Bosons with frustrated hopping on the hyperkagome lattice at fixed chemical potential: moment bootstrap

Each site of the infinite hyperkagome lattice (corner-sharing triangles in three dimensions) holds any number of bosons, n = b†b. A site has 4 neighbours.
H = Σ_⟨ij⟩ (b_i†b_j + h.c.) + 2 Σ n_i(n_i − 1) − Σ n_i.
Bound e, the lowest energy per site over all particle numbers.

Bounds and proved ranges are rounded outwards (lower ends down, upper ends up). Gaps come from the rounded bounds.

For a first lower bound, dropping (b_i + b_j)†(b_i + b_j) ≥ 0 from every bond leaves 2n(n − 1) − 5n on each site. For n = 0, 1, 2, … this convex function starts 0, −5, −6, −3, 4, so e ≥ −6.

Trial states give the upper bounds −1.760 from a mean-field product with ⟨n⟩ = 1.05 and |⟨b⟩| = 0.91; −1.819 from a product of clusters of 4 sites.

The bootstrap works with the moments of a large periodic lattice's ground state, which stays a ground state when averaged over the space group, complex conjugation and the global phase. Let 1 be a neighbour of site 0, and average over the choices. Then
e = −⟨n⟩ + 2⟨b†²b²⟩ + 4⟨b₀†b₁⟩.
Minimizing this under constraints that the ground state obeys gives a lower bound. For any operators O, the matrix ⟨O†O′⟩ is positive (positivity), and ⟨[H, O]⟩ = 0 (stationarity). As no O can lower the energy, the matrix G(O, O′) = ½⟨O†[H, O′] + O′†[H, O]⟩ is positive too (stability). For example,
G(b, b) = ⟨n⟩ − 4⟨b†²b²⟩ − 4⟨b₀†b₁⟩
G(b†, b†) = −1 + 7⟨n⟩ + 4⟨b†²b²⟩ + 4⟨b₀†b₁⟩
G(n, n) = −4⟨b₀†b₁⟩
G(b², b²) = −2⟨b†²b²⟩ − 8⟨b†³b³⟩ − 8⟨b₀†²b₀b₁⟩
G(b†b², b†b²) = −3⟨b†²b²⟩ − 11⟨b†³b³⟩ − 4⟨b†⁴b⁴⟩ − 8⟨b₀†²b₀b₁⟩ − 4⟨b₀†³b₀²b₁⟩
G(b†², b†²) = 4 + 56⟨n⟩ + 50⟨b†²b²⟩ + 8⟨b†³b³⟩ + 16⟨b₀†b₁⟩ + 8⟨b₀†²b₀b₁⟩
G(b, b†b²) = −3⟨b†²b²⟩ − 4⟨b†³b³⟩ − 4⟨b₀†²b₀b₁⟩

The first rung is positivity for the operators 1, b₀², b₀³, and b, b† and n on site 0 and its 4 neighbours. Later rungs add stationarity and stability, which grow with the moments in use, and these groups of operators with their adjoints (not counting any that the first rung has):
hops (8 operators): b_i†b_j, n_j on bonds at site 0
far (48 operators): b within three steps
two-step (28 operators): b_i†b_k for two-step paths that contain site 0, other than the hops
cubics (42 operators): b_i, n_i b_i, n_i b_j, b_i†b_j² on the hops' bonds
pairs (17 operators): b_i², b_i b_j there
quartics (25 operators): b_i†²b_i², b_i†²b_i b_j, n_i n_j there
integers: ⟨O†(n₀ − m)(n₀ − m − 1)O′⟩ is positive, for m = 0…3 and O of degree 2 or less
Each dual certificate is checked in interval arithmetic. Its residual is controlled by a priori bounds ⟨b†ᵏbᵏ⟩ ≤ 2.3, 2.9, 3.8, 6.0, … for k = 1, 2, …, which follow from G(bᵏ, bᵏ) ≥ 0.

Each row keeps the earlier constraints. Where there was a choice, the first column shows the gap that each candidate would leave, and the best was taken. Gaps to −1.819 are relative to the size of the best trial state's hopping energy, which is 1.64.
gap if added | added | moments | largest matrix | e ≥ | gap | seconds (other candidates excluded)
– | first rung | 9 | 6 | −3.126 | 80% | 0.02
– | stationarity and stability | 15 | 6 | −3.126 | 80% | 0.02
hops 38%, far 80%, two-step 59%, cubics 46%, pairs 80%, quartics 72%, integers 72% | hops | 58 | 14 | −2.445 | 38% | 0.04
far 38%, two-step 29%, cubics 33%, pairs 36%, quartics 29%, integers 38% | two-step | 180 | 42 | −2.293 | 29% | 0.1
far 29%, cubics 26%, pairs 27%, quartics 22%, integers 29% | quartics | 370 | 67 | −2.177 | 22% | 0.5
far 22%, cubics 20%, pairs 21%, integers 21% | cubics | 511 | 67 | −2.154 | 20% | 0.9
far 20%, pairs 20%, integers 20% | far | 1022 | 67 | −2.143 | 20% | 5
pairs 20%, integers 20% | integers | 1035 | 67 | −2.139 | 20% | 5
– | pairs | 1035 | 67 | −2.137 | 19% | 4
The last rung has 125 stationarity equations. Its gap is 29% without stability, 27% without hops, 26%* without quartics, 25% without two-step, 21% without cubics, 20% without far, 20% without stationarity, 20% without integers and 20% without pairs. An asterisk means that the solver stalled short of the optimum, and the entry is the best that was certified with those constraints or some of them.

Some optimal moments of the first and last rungs follow. They are uncertified, and quantities at an optimum use their unrounded values. Extremizing a moment on the last rung, with the energy held below the best trial state's, proves a range for it. A dash marks a first-rung moment that isn't in e, or a range that wasn't calculated.
moment | first rung | last rung | proved range
⟨n⟩ | 1.25 | 1.07 | 0.80 to 1.32
⟨b†²b²⟩ | 0.31 | 0.35 | 0.08 to 0.74
⟨b₀†b₁⟩ | −0.63 | −0.44 | −0.55 to −0.26
⟨n₀n₁⟩ | – | 1.084 | –
⟨b†³b³⟩ | – | 0.050 | –
At the last optimum, G(b, b†b²)² ≤ G(b, b) G(b†b², b†b²) reads 0.104² ≤ 1.45 × 0.884. The bounds leave open whether the density is exactly 1. Maximizing e under the same constraints, with no trial state, gives e ≤ −1.043. In all, −2.137 ≤ e ≤ −1.819. Fitted to the last rung's moments, the operator A ≈ b₀ + 0.88n₀b₀ + 0.53 Σ_j b_j − 0.0071n₀ Σ_j b_j + 0.39 Σ_j n_j b_j has ⟨A†A⟩ = 0.0093 before rounding, against 1.1 for its first term alone, so its square is a nearly tight constraint.

With stationarity, stability, hops, two-step and quartics added, at other chemical potentials:
coefficient of Σ n | e ≥ | trial state's e | ⟨n⟩
1 | −0.47 | −0.24 | 0.24 to 0.91
0 | −1.23 | −0.88 | 0.46 to 1.17
−2 | −3.40 | −2.99 | 0.92 to 1.69
−3 | −4.89 | −4.44 | 1.18 to 1.95